Onsager's bound for 16 ions in a round harmonic trap

16 classical point ions move in three dimensions: 12 of kind A (charge q = 1, stiffness s = 1) and 4 of kind B (charge q = 2, stiffness s = 6). A pair at distance r has the energy qq′/r, and the trap gives each particle qsρ²/2, where ρ is its distance from the centre. Enclose the lowest energy E₀.

Bounds are rounded outwards (lower ones down, upper ones up). Percentage gaps come from the printed bounds.

Onsager's idea is to smear each charge over a ball of radius a. By Newton's theorem that can only lower the repulsions, and it adds the self-energy 3q²/(5a). The result is a charged fluid, whose energy is convex in its density, so it can't lie below the fluid's equilibrium.

The fluid. A layer that encloses the charge y balances at ρ³ = y/s, and adds (3/2)(sy²)^(1/3) per unit charge, whose integral is 0.9(sy⁵)^(1/3). Stiffer kinds lie inside, with empty gaps between them.
kind | y | ρ | energy
B | 0 to 8 | 0 to 1.101 | 52.3331
A | 8 to 20 | 2 to 2.714 | 103.8251
The total is 156.1582.

Smearing also raises a particle's trap energy by (3/10)qsa². The two costs are least at a³ = q/s, when the ball has the fluid's density, and then total 0.9q²/a. The table uses the unrounded a.
kind | a | cost each | cost in all
A | 1 | 0.9 | 10.8000
B | 0.6934 | 5.192098 | 20.7684
Subtracting 31.5684 gives E₀ ≥ 124.58.

The best of 300 numerical descents gives 124.58 ≤ E₀ ≤ 127.53. Its particles lie at these ρ:
kind | fluid | crystal | 2a | median distance to the nearest particle of any kind
A | 2.00–2.71 | 12 at 2.29 | 2.00 | 1.83
B | 0.00–1.10 | 4 at 0.68 | 1.39 | 1.10

Overlapping balls account for 3.2% of the gap (uncertified, from unrounded values): 6 BB pairs within 1.39, the closest at 1.10. The rest is the smeared crystal's energy above the fluid's. Relative to the correlation energy, 28.63, by which the crystal undercuts the 156.1582 of the fluid, the gap is 10%. Other shapes, each at its best size, do no better:
smearing | lower bound | gap
hollow spheres | 123.01 | 16%
Gaussian clouds | 123.51 | 14%
balls of one radius, 0.776 | 123.66 | 14%

By the virial theorem the trap holds a third of E₀, so in any ground state its energy is between 41.52 and 42.51.